Raising a lower bound with many small moment matrices: 4 electrons in 4 orbitals of the singlet C=B[N] with its C–B–N angle at 180°

The singlet CH₂BN (SMILES C=B[N]), with its C–B–N angle set to 180°. Bond lengths in Å: C–B 1.47; B–N 1.27. We keep 4 electrons in 4 delocalized RHF/cc-pVDZ orbitals, named by their main parts, and freeze the other 16. Filled in the mean field: 1 = sp(N), 2 = π(C–B–N). Empty: 3 = π*(C–B) + π*(B–N), 4 = π*(C–B) − π*(B–N).

Let a_p and b_p remove an up and a down electron from orbital p, and E_pq = a_p†a_q + b_p†b_q. Then H = Σ h_pq E_pq + ½ Σ (pq|rs) (E_pq E_rs − δ_qr E_ps) is defined by these rounded integrals, with h_pq = h_qp and (pq|rs) = (qp|rs) = (rs|pq). Any others are set to zero. That can drop small repulsion integrals, apart from their mean field, which we add to h. With that and the rounding, this H is only a model of the active space. Energies are in millihartree.
h11 = −1965, h22 = −1347, h33 = −1321, h44 = −1108, h23 = 297, h24 = −115, h34 = 324
(11|11) = 761, (11|22) = 315, (11|33) = 386, (11|44) = 423, (22|22) = 366, (22|33) = 363, (22|44) = 385, (33|33) = 425, (33|44) = 393, (44|44) = 446
(12|12) = 14, (13|13) = 35, (14|14) = 40, (23|23) = 129, (24|24) = 75, (34|34) = 128
(11|23) = −157, (11|24) = 74, (11|34) = −183, (22|23) = −4, (22|24) = −13, (22|34) = 4, (33|23) = 3, (33|24) = 55, (33|34) = −14, (44|23) = −55, (44|24) = −5, (44|34) = −48
(12|13) = −22, (12|14) = 20, (13|14) = −36, (23|34) = 117, (24|34) = −30

E₀ is the lowest energy of this finite-basis H for 4 electrons with total spin 0. ⟨H⟩ is linear in the moments γ_pq = ⟨E_pq⟩ and Γ(pq|rs) = ⟨E_pq E_rs⟩ − δ_qr γ_ps, the spin-free one- and two-electron reduced density matrices (RDMs). As H is real, we can take the state to be real, with γ_pq = γ_qp and Γ(pq|rs) = Γ(rs|pq) = Γ(qp|sr). Minimizing ⟨H⟩ over all values of the moments that meet a chosen set of necessary conditions is a semidefinite program, and gives a lower bound (the variational 2-RDM method, or bootstrap).

Our operators are the excitations E_pq, the triplet excitations M_pq = √6 b_p†a_q, the singlet pairs S_pq = b_q a_p + b_p a_q, the triplet pairs T_pq = √6 a_q a_p, the hole pairs S† and T†, and c_p = √2 a_p and c†. The square roots only clear fractions. Averaging a state over all directions of its spin leaves γ and Γ unchanged, so we always do so, for trial states too. Then γ and Γ determine the averages of our operators' products. Normal ordering gives
⟨E_pq†E_rs⟩ = δ_pr γ_qs + Γ(qp|rs)
⟨M_pq†M_rs⟩ = 3δ_pr γ_qs − Γ(qp|rs) − 2Γ(qs|rp)
⟨S_pq†S_rs⟩ = Γ(pr|qs) + Γ(ps|qr)
⟨T_pq†T_rs⟩ = Γ(pr|qs) − Γ(ps|qr)
For holes, add 2δ_pq w_rs + 2δ_rs w_pq − δ_ps w_rq − δ_rq w_ps to each Γ(pq|rs), where w = δ − γ.

The N-representability conditions that we impose are:
- Sum rules, two for the number of electrons and one for the total spin: R = Σ γ_pp − 4, R_pq = Σ_r Γ(pq|rr) − 3γ_pq and V_pq = Σ_r Γ(pr|rq) are zero.
- Box bounds: 0 ≤ γ_pp ≤ 2, 0 ≤ Γ(pp|qq) ≤ 4, and any other γ is within ±1 and Γ within ±2.
- ⟨A†A⟩ ≥ 0 for each single operator A above.
- The square O†O has ⟨O†O⟩ ≥ 0 for every real combination O of the operators in a chosen basis, so that their moment matrix ⟨A†B⟩ is positive semidefinite. It has a block for each type of operator, and the constant 1 counts as type E. Complete blocks give the P (S, T), Q (S†, T†) and G (E, M) conditions.

This H is small enough to diagonalize, so we do that first. To make a trial state, we take the main kets of the exact lowest state, and optimize and round their amplitudes. This trial state, which we don't normalize, gives an upper bound. In its kets, pq creates the singlet pair a_p†b_q† + a_q†b_p†, and pp creates a_p†b_p†.
ψ = 200|11 22⟩ − 69|11 33⟩ + 13|11 24⟩ − 12|22 33⟩ + 10|22 34⟩ − 7|11 44⟩ − 7|22 44⟩ + 3|11 23⟩ + 3|33 44⟩ − 2|11 34⟩ − 2|23 44⟩
Its energy is U ≈ −4318.992, and its correlation energy, counted from its first ket, is 54. The orbitals hold 1.98, 1.78, 0.22 and 0.02 electrons. By the gap we mean U minus the lower bound, and by a gain or loss a rise or fall of the lower bound. We also solve with complete blocks beforehand, and use that bound and E₀ to judge our progress and decide when to stop.

We start with these operators in the basis:
Complete blocks: E, S
The bound is then −4329.36.

Small matrices are cheaper than large ones, so instead of enlarging that basis we now choose small sets of operators of one type, and require each set's own moment matrix to be positive semidefinite. Sets may overlap. A step can start a new set, extend one, or merge two, and its cost is the number of new entries below the diagonal. At each step we look for moves that would rule out the current minimizer, and shortlist them by cheap estimates that use ψ. We try each candidate by solving again, and keep the one that gains most for its cost. Those that we show or work through are picked afterwards: the best of each sort of move, and a random sample of the others. Choices are made before rounding, and ties or very near ties are broken arbitrarily. Gains, losses and computed bounds follow from the rounded gaps, so a very small gain or loss shows as zero. Moments, matrix entries, weights and other diagnostics are each rounded from unrounded values, so they can disagree in the last digits, or show as zero when small. Numbers are computed in floating point unless they are called proved. Proved bounds are rounded outwards, and the windows between them come from the printed numbers, as do percentages. By the minimizer we mean the optimal moments, taken near their analytic centre if they aren't unique.

Steps 1 to 4, showing only what we keep:
step | gap | choice | cost | gain
1 | 10.37 | start {S11†, S22†, S33†} | 3 | 2.88
2 | 7.49 | start {T23, T24} | 1 | 0.74
3 | 6.75 | start {S12†, S13†} | 1 | 0.41
4 | 6.34 | add S34† to {S11†, S22†, S33†} | 3 | 1.38

The dual solution is a certificate: it writes ⟨H⟩ as the bound plus nonnegative terms, such as weighted squares. A term's slack is its value in ψ, so the slacks add up to the gap and show where the bound, or ψ, falls short. In a tight certificate, an operator's square can therefore have a large weight only if the operator nearly annihilates ψ. A certificate's split into squares isn't unique, so squares that we quote in different places can come from different splits.

Step 5. The gap is 4.96. We try 15 candidates, and show 6.
Terms with most slack, taking at most one from each block: the square of E14 − 0.45 E13 + 0.23 E21 + 0.1 E41 + … with weight 120 has 1.5; the square of S23 + S34 − 0.88 S44 − 0.52 S33 + … with weight 23 has 0.8.
The minimizer has Γ(22|33) = 0.06 (0.02 in ψ). For A = M23 and B = M32,
⟨A†A⟩ = 3γ33 − 2Γ(22|33) − Γ(23|32) = 0.6064
⟨A†B⟩ = −3Γ(23|23) = 1.7781, ⟨B†B⟩ = 3γ22 − 2Γ(22|33) − Γ(23|32) = 5.195
So O = A − 0.34B has ⟨O†O⟩ = −0.0022, against 0.0048 in ψ.
candidate | a violated O | ⟨O†O⟩ | in ψ | cost | gain
add S44† to {S11†, S22†, S33†, S34†} | S11† − 0.1 S34† + 0.07 S33† + 0.06 S44† | −0.012 | 0.0033 | 4 | 0.72
start {M12, M14, M21} | M12 − M14 + 0.3 M21 | −0.029 | 0.066 | 3 | 0.05
start {M22, M23, M32} | M23 − 0.4 M22 − 0.34 M32 | −0.019 | 0.012 | 3 | 0.05
start {M23, M32} | M23 − 0.34 M32 | −0.0022 | 0.0048 | 1 | 0.00
start {S11†, S23†} | S11† − S23† | −0.12 | 0.061 | 1 | 0.11
start {S11†, S23†, S34†} | S11† − S23† − 0.2 S34† | −0.19 | 0.016 | 3 | 0.30
We add S44† to {S11†, S22†, S33†, S34†}.

Step 6. The gap is 4.24. We try 14 candidates, and show 8.
The minimizer has Γ(12|13) = 0.060 (0.00 in ψ; coefficient −44 in ⟨H⟩, counting every term with this moment), γ11 = 1.960, γ22 = 1.76, γ33 = 0.25, Γ(11|11) = 1.946, Γ(22|33) = 0.06 and Γ(23|32) = −0.01. For O = S11† − S23†,
⟨O†O⟩ = [4 − 4γ11 + 2Γ(11|11)] + [2 − γ22 − γ33 + Γ(22|33) + Γ(23|32)] − 4Γ(12|13) = 0.052 + 0.040 − 0.240 = −0.148, against 0.061 in ψ.
candidate | a violated O | ⟨O†O⟩ | in ψ | cost | gain
add S14† to {S12†, S13†} | S12† − 0.8 S13† + 0.7 S14† | −0.022 | 0.0001 | 2 | 0.27
add S23† to {S11†, S22†, S33†, S34†, S44†} | S11† − S23† | −0.15 | 0.061 | 5 | 0.65
add S24† to {S11†, S22†, S33†, S34†, S44†} | S11† − 0.2 S22† + 0.2 S24† − 0.1 S34† + 0.05 S44† | −0.010 | 0.0088 | 5 | 0.20
start {M22, M23, M32} | M23 − 0.5 M22 − 0.35 M32 | −0.018 | 0.014 | 3 | 0.02
start {M23, M32, M34} | M23 − M34 − 0.3 M32 | −0.031 | 0.014 | 3 | 0.25
start {M23, M34} | M34 − 0.24 M23 | −0.0031 | 0.015 | 1 | 0.00
start {S11†, S23†} | S11† − S23† | −0.15 | 0.061 | 1 | 0.15
start {S11†, S23†, S34†} | S11† − S23† − 0.2 S34† | −0.21 | 0.016 | 3 | 0.35
We start {S11†, S23†}.

Step 7. The gap is 4.09. We try 15 candidates, and show 6.
Slack in each block or other part of the certificate, leaving out any that rounds to zero: E 2.31, S 0.86, S† 0.73, T 0.19.
The minimizer has Γ(22|24) = 0.143 (0.115 in ψ; coefficient −26 in ⟨H⟩), γ22 = 1.769, γ24 = 0.111, γ44 = 0.034, Γ(22|22) = 1.744, Γ(22|44) = 0.019 and Γ(24|42) = 0.008. For O = M24 + 0.9 M22,
⟨O†O⟩ = [3γ44 − 2Γ(22|44) − Γ(24|42)] + 0.81[3γ22 − 3Γ(22|22)] + 1.8[3γ24 − 3Γ(22|24)] = 0.056 + 0.061 − 0.173 = −0.056, against 0.0051 in ψ.
candidate | a violated O | ⟨O†O⟩ | in ψ | cost | gain
merge {S11†, S22†, S33†, S34†, S44†} and {S11†, S23†} | S11† − S23† − 0.2 S34† | −0.073 | 0.016 | 4 | 0.50
add S14† to {S12†, S13†} | S12† − 0.8 S13† + 0.8 S14† | −0.033 | 0.0002 | 2 | 0.80
start {M12, M14, M21} | M12 − M14 + 0.3 M21 | −0.048 | 0.066 | 3 | 0.16
start {M22, M24} | M24 + 0.9 M22 | −0.056 | 0.0051 | 1 | 0.38
start {M23, M34} | M34 − 0.23 M23 | −0.0029 | 0.015 | 1 | 0.01
start {T12†, T13†, T14†} | T13† − 0.46 T14† − 0.1 T12† | −0.00037 | 0.0039 | 3 | 0.01
We add S14† to {S12†, S13†}.

Step 8. The gap is 3.29. We try 15 candidates, and show 7.
Terms with most slack: the square of S34 − 0.95 S24 + 0.8 S23 − 0.36 S33 + … with weight 29 has 1.1; the square of E14 − 0.3 E12 + 0.21 E21 − 0.16 E13 + … with weight 111 has 0.6; the square of S11† + 0.98 S22† + 0.4 S33† − 0.11 S34† + … with weight 31 has 0.32.
The minimizer has Γ(12|13) = 0.015 (−0.004 in ψ; coefficient −44 in ⟨H⟩) and Γ(11|11) = 1.964 (1.982 in ψ). For A = S23†, B = S11† and C = S33†,
⟨A†A⟩ = 2 − γ22 − γ33 + Γ(22|33) + Γ(23|32) = 0.0178
⟨A†B⟩ = 2Γ(12|13) = 0.0307, ⟨B†B⟩ = 4 − 4γ11 + 2Γ(11|11) = 0.0528
⟨A†C⟩ = −2γ23 + 2Γ(23|33) = −0.051, ⟨B†C⟩ = 2Γ(13|13) = −0.218, ⟨C†C⟩ = 4 − 4γ33 + 2Γ(33|33) = 3.50
So O = A − 0.7B − 0.03C has ⟨O†O⟩ = −0.0023, against 0.036 in ψ.
candidate | a violated O | ⟨O†O⟩ | in ψ | cost | gain
merge {S11†, S22†, S33†, S34†, S44†} and {S11†, S23†} | S23† − 0.9 S11† + 0.2 S34† | −0.062 | 0.015 | 4 | 0.58
add S33† to {S11†, S23†} | S23† − 0.7 S11† − 0.03 S33† | −0.0023 | 0.036 | 2 | 0.01
add S34† to {S11†, S23†} | S23† − 0.9 S11† + 0.2 S34† | −0.062 | 0.015 | 2 | 0.46
add S44† to {S11†, S23†} | S23† − 0.7 S11† − 0.03 S44† | −0.0040 | 0.036 | 2 | 0.03
start {M23, M33, M34} | M34 + 0.5 M33 − 0.2 M23 | −0.034 | 0.010 | 3 | 0.24
start {M23, M34} | M34 − 0.2 M23 | −0.010 | 0.014 | 1 | 0.06
start {T12†, T13†, T14†} | T13† − 0.7 T14† − 0.3 T12† | −0.0046 | 0.00054 | 3 | 0.06
We add S34† to {S11†, S23†}.

Step 9. The gap is 2.827. We try 15 candidates, and show 6.
The minimizer has Γ(22|24) = 0.131 (0.115 in ψ; coefficient −26 in ⟨H⟩). For A = M22 and B = M24,
⟨A†A⟩ = 3γ22 − 3Γ(22|22) = 0.042
⟨A†B⟩ = 3γ24 − 3Γ(22|24) = −0.053, ⟨B†B⟩ = 3γ44 − 2Γ(22|44) − Γ(24|42) = 0.039
So O = A + B has ⟨O†O⟩ = −0.025, against 0.0071 in ψ.
candidate | a violated O | ⟨O†O⟩ | in ψ | cost | gain
merge {S11†, S22†, S33†, S34†, S44†} and {S11†, S23†, S34†} | S23† + 0.9 S22† − 0.8 S11† + 0.3 S33† + 0.2 S34† | −0.025 | 0.011 | 3 | 0.119
add S23† to {S11†, S22†, S33†, S34†, S44†} | S23† + 0.9 S22† − 0.8 S11† + 0.3 S33† + 0.2 S34† | −0.025 | 0.011 | 5 | 0.119
add S24† to {S11†, S22†, S33†, S34†, S44†} | S11† + 0.3 S24† − 0.1 S34† + 0.07 S33† + 0.06 S44† | −0.017 | 0.016 | 5 | 0.459
add S22† to {S11†, S23†, S34†} | S11† − S23† − 0.2 S22† − 0.2 S34† | −0.0089 | 0.0085 | 3 | 0.045
add S33† to {S11†, S23†, S34†} | S23† − 0.9 S11† + 0.2 S34† − 0.04 S33† | −0.0036 | 0.0090 | 3 | 0.024
start {M22, M24} | M22 + M24 | −0.025 | 0.0071 | 1 | 0.103
We start {M22, M24}.

Step 10. The gap is 2.724. We try 18 candidates, and show 6.
The minimizer has Γ(33|44) = 0.031 (0.006 in ψ). For A = M34, B = M23 and C = M43,
⟨A†A⟩ = 3γ44 − 2Γ(33|44) − Γ(34|43) = 0.024
⟨A†B⟩ = −3Γ(23|43) = 0.132, ⟨B†B⟩ = 3γ33 − 2Γ(22|33) − Γ(23|32) = 0.65
⟨A†C⟩ = −3Γ(34|34) = −0.085, ⟨B†C⟩ = −Γ(23|34) − 2Γ(24|33) = 0.02, ⟨C†C⟩ = 3γ33 − 2Γ(33|44) − Γ(34|43) = 0.64
So O = A − 0.2B + 0.1C has ⟨O†O⟩ = −0.014, against 0.0051 in ψ.
candidate | a violated O | ⟨O†O⟩ | in ψ | cost | gain
merge {S11†, S22†, S33†, S34†, S44†} and {S11†, S23†, S34†} | S11† − 0.7 S23† − 0.2 S34† − 0.1 S22† + 0.05 S44† | −0.010 | 0.0076 | 3 | 0.105
add M43 to {M22, M24} | M22 + M24 + 0.05 M43 | −0.0014 | 0.0088 | 2 | 0.011
add S24† to {S11†, S22†, S33†, S34†, S44†} | S11† + 0.3 S24† − 0.1 S34† + 0.07 S44† + 0.06 S33† | −0.022 | 0.017 | 5 | 0.615
add S44† to {S11†, S23†, S34†} | S23† − 0.9 S11† + 0.2 S34† − 0.05 S44† | −0.0066 | 0.012 | 3 | 0.062
start {M23, M34, M43} | M34 − 0.2 M23 + 0.1 M43 | −0.014 | 0.0051 | 3 | 0.181
start {M23, M34, M44} | M34 − 0.5 M44 − 0.2 M23 | −0.021 | 0.016 | 3 | 0.167
We add S24† to {S11†, S22†, S33†, S34†, S44†}.

Step 11. The gap is 2.109. We try 18 candidates, and show 7.
candidate | a violated O | ⟨O†O⟩ | in ψ | cost | gain
merge {S11†, S23†, S34†} and {S11†, S22†, S24†, S33†, S34†, S44†} | S22† + 0.6 S23† + 0.34 S33† + 0.06 S34† + 0.04 S44† + 0.03 S24† | −0.011 | 0.0066 | 4 | 0.280
add M11 to {M22, M24} | M24 + 0.9 M22 + 0.8 M11 | −0.017 | 0.0051 | 2 | 0.176
add M42 to {M22, M24} | M22 + 0.9 M24 + 0.03 M42 | −0.0022 | 0.0023 | 2 | 0.023
add S33† to {S11†, S23†, S34†} | S11† − 0.9 S23† − 0.2 S34† + 0.05 S33† | −0.0065 | 0.0089 | 3 | 0.054
start {M23, M34, M43} | M34 − 0.2 M23 + 0.2 M43 | −0.020 | 0.010 | 3 | 0.208
start {M23, M34, M44} | M34 − 0.5 M44 − 0.2 M23 | −0.023 | 0.016 | 3 | 0.209
start {T12†, T13†, T14†} | T13† − 0.7 T14† − 0.3 T12† | −0.0023 | 0.00054 | 3 | 0.022
We add M11 to {M22, M24}.

Step 12. The gap is 1.933. We try 17 candidates, and show 6.
Terms with most slack: the square of E34 + 0.74 E23 − 0.52 E24 + 0.35 E22 + … with weight 138 has 0.46; the square of S33 − 0.96 S34 + 0.73 S24 + 0.48 S44 + … with weight 13 has 0.36; the square of S11† − 0.12 S34† + 0.1 S24† + 0.06 S33† + … with weight 97 has 0.32.
The minimizer has Γ(33|44) = 0.028 (0.006 in ψ). For A = M34, B = M23 and C = M43,
⟨A†A⟩ = 3γ44 − 2Γ(33|44) − Γ(34|43) = 0.026
⟨A†B⟩ = −3Γ(23|43) = 0.131, ⟨B†B⟩ = 3γ33 − 2Γ(22|33) − Γ(23|32) = 0.62
⟨A†C⟩ = −3Γ(34|34) = −0.079, ⟨B†C⟩ = −Γ(23|34) − 2Γ(24|33) = 0.01, ⟨C†C⟩ = 3γ33 − 2Γ(33|44) − Γ(34|43) = 0.62
So O = A − 0.2B + 0.1C has ⟨O†O⟩ = −0.012, against 0.0051 in ψ.
candidate | a violated O | ⟨O†O⟩ | in ψ | cost | gain
merge {S11†, S23†, S34†} and {S11†, S22†, S24†, S33†, S34†, S44†} | S22† + 0.34 S33† + 0.3 S23† + 0.06 S24† + 0.04 S34† + 0.04 S44† | −0.0011 | 0.0040 | 4 | 0.217
add S33† to {S11†, S23†, S34†} | S11† − S23† − 0.2 S34† + 0.04 S33† | −0.0039 | 0.0084 | 3 | 0.030
add S44† to {S11†, S23†, S34†} | S11† − S23† − 0.2 S34† + 0.05 S44† | −0.0091 | 0.012 | 3 | 0.080
add S23† to {S11†, S22†, S24†, S33†, S34†, S44†} | S11† − 0.7 S23† − 0.2 S34† − 0.1 S22† + 0.05 S44† | −0.011 | 0.0076 | 6 | 0.217
start {M23, M34} | M34 − 0.2 M23 | −0.0013 | 0.014 | 1 | 0.001
start {M23, M34, M43} | M34 − 0.2 M23 + 0.1 M43 | −0.012 | 0.0051 | 3 | 0.133
We merge {S11†, S23†, S34†} and {S11†, S22†, S24†, S33†, S34†, S44†}.

Step 13. The gap is 1.716. We try 18 candidates, and show 8.
The minimizer has γ44 = 0.023 (0.017 in ψ) and Γ(11|33) = 0.405 (0.419 in ψ). For A = T13†, B = T14† and C = T12†,
⟨A†A⟩ = 6 − 3γ11 − 3γ33 + Γ(11|33) − Γ(13|31) = 0.0142
⟨A†B⟩ = −3γ34 + Γ(11|34) − Γ(13|41) = 0.0186, ⟨B†B⟩ = 6 − 3γ11 − 3γ44 + Γ(11|44) − Γ(14|41) = 0.0246
⟨A†C⟩ = −3γ23 + Γ(11|23) − Γ(12|31) = −0.0001, ⟨B†C⟩ = −3γ24 + Γ(11|24) − Γ(12|41) = −0.0122, ⟨C†C⟩ = 6 − 3γ11 − 3γ22 + Γ(11|22) − Γ(12|21) = 0.032
So O = A − 0.9B − 0.3C has ⟨O†O⟩ = −0.0030, against 0.00050 in ψ.
candidate | a violated O | ⟨O†O⟩ | in ψ | cost | gain
add M33 to {M11, M22, M24} | M24 + 0.8 M22 − 0.4 M33 | −0.0034 | 0.0044 | 3 | 0.024
add M34 to {M11, M22, M24} | M11 − 0.3 M34 | −0.0019 | 0.0032 | 3 | 0.007
add M42 to {M11, M22, M24} | M22 + 0.7 M24 + 0.04 M42 | −0.0053 | 0.0018 | 3 | 0.115
add M43 to {M11, M22, M24} | M22 + M24 + 0.04 M43 | −0.00079 | 0.0082 | 3 | 0.010
start {M11, M43} | M11 − 0.01 M43 | −0.000074 | 0.000065 | 1 | 0.000
start {M23, M24, M32} | M23 + 0.5 M24 − 0.35 M32 | −0.00090 | 0.0074 | 3 | 0.000
start {M23, M34, M44} | M34 − 0.5 M44 − 0.2 M23 | −0.014 | 0.016 | 3 | 0.122
start {T12†, T13†, T14†} | T13† − 0.9 T14† − 0.3 T12† | −0.0030 | 0.00050 | 3 | 0.019
We start {M23, M34, M44}.

Steps 14 and 15, showing only what we keep:
step | gap | choice | cost | gain
14 | 1.594 | add M43 to {M23, M34, M44} | 3 | 0.231
15 | 1.363 | add M33 to {M23, M34, M43, M44} | 4 | 0.271

We stop here, because the gap meets our target of 1.338. We did try 12 more candidates, which would have gained up to 0.035, but we leave them out. We end with 5 sets and 38 entries, for which the bound is −4320.084 and the gap is 1.092:
set | loss if removed
M11, M22, M24 | 0.027
M23, M33, M34, M43, M44 | 0.624
S12†, S13†, S14† | 1.784
S11†, S22†, S23†, S24†, S33†, S34†, S44† | 8.87
T23, T24 | 0.000
Merging all the sets of each type would take 74 entries and leave a gap of 1.057.

Completing every block, which gives all of P, Q and G, would leave a gap of 0.971. Adding the T1 and T2 conditions as well, ⟨O†O + OO†⟩ ≥ 0 for every cubic O, would leave 0.099.

For a proof in whole numbers, we take the conditions that we chose, and leave out operators or split blocks wherever that loses little. We then search for whole numbers near their sum-of-squares certificate for 40⟨H⟩, by lattice reduction and simulated annealing, having found nothing good enough for 20⟨H⟩. Each Gram matrix Z below is given by its lower triangle. It is positive semidefinite, since in Gaussian elimination every pivot is positive, and so Σ Z_AB ⟨A†B⟩ ≥ 0.

E34: 4489
E23: 3994 3590
E24: −3364 −2990 2569
1: −2841 −2573 2121 1933
E22: 2431 2176 −1825 −1568 1326
E33: 2138 1916 −1600 −1386 1167 1028
E32: 1060 956 −794 −689 579 510 255
E11: −846 −744 639 499 −453 −396 −196 172
Pivots: 4489, 36, 48, 78, 2.1, 0.10, 0.03, 0.03

E14: 3768
E12: −1396 541
E13: −216 66 33
E21: 348 −130 −22 33
E31: −228 84 14 −21 14
E41: 182 −66 −12 17 −11 9
Pivots: 3768, 24, 12, 0.23, 0.02, 0.04

M24: 176
M22: 153 136
Pivots: 176, 3.0

M34: 1264
M33: 406 137
M23: −278 −91 62
M44: −223 −75 51 47
M43: 172 55 −38 −30 24
Pivots: 1264, 6.6, 0.42, 3.1, 0.23

S34: 4933
S24: 1689 3530
S44: 635 −1277 2125
S23: 2446 2326 −593 1996
S33: 1318 −123 1513 239 1341
S22: 384 −348 711 −101 544 246
S11: −154 −130 115 −127 53 32 14
Pivots: 4933, 2952, 1287, 14, 16, 0.010, 0.0002

S13†: 2666
S14†: −1890 1341
S12†: −1544 1095 900
Pivots: 2666, 1.1, 5.6

S11†: 3874
S22†: 173 745
S23†: −344 232 144
S33†: 290 268 60 110
S34†: −446 13 52 −22 53
S24†: 389 75 −13 49 −42 45
S44†: 194 39 −7 25 −21 22 11
Pivots: 3874, 737, 30, 0.06, 0.12, 1.1, 0.008

Sum rules: −35399 R + 8004 R11 + 4602 R22 − 7592 R23 + 2452 R24 + 5562 R33 − 9168 R34 + 7575 R44 − 732 V11 − 182 V22 + 1238 V23 + 2168 V24 − 581 V33 + 1354 V34 − 2786 V44
Subtract the averages of all these from 40⟨H⟩. For example, these coefficients of 40⟨H⟩ split as follows:
γ24: −9200 = −80 (E) + 918 (M) − 2682 (S†) − 7356 (sum rules)
Γ(11|23): −12560 = −1880 (E) − 3088 (S†) − 7592 (sum rules)
Γ(11|24): 5920 = 1278 (E) + 2190 (S†) + 2452 (sum rules)
Γ(12|21): 560 = 574 (E) + 900 (S†) − 914 (sum rules)
Γ(23|23): 5160 = 1912 (E) + 2176 (S) + 1072 (S†)
The remainder is −172787 − 12γ11 + 6Γ(22|33) + 23Γ(33|44), which by the box bounds is at least −172811.
So E₀ ≥ −172811/40. The computed bound was −4320.084, so this shorter proof gives up 0.191.

With the trial state, we have proved −4320.275 ≤ E₀ ≤ −4318.991, a window of 1.284, or 2.4% of ψ's correlation energy. Our earlier diagonalization gave E₀ ≈ −4319.091, so the lower bound is off by 1.184 and the upper by 0.100.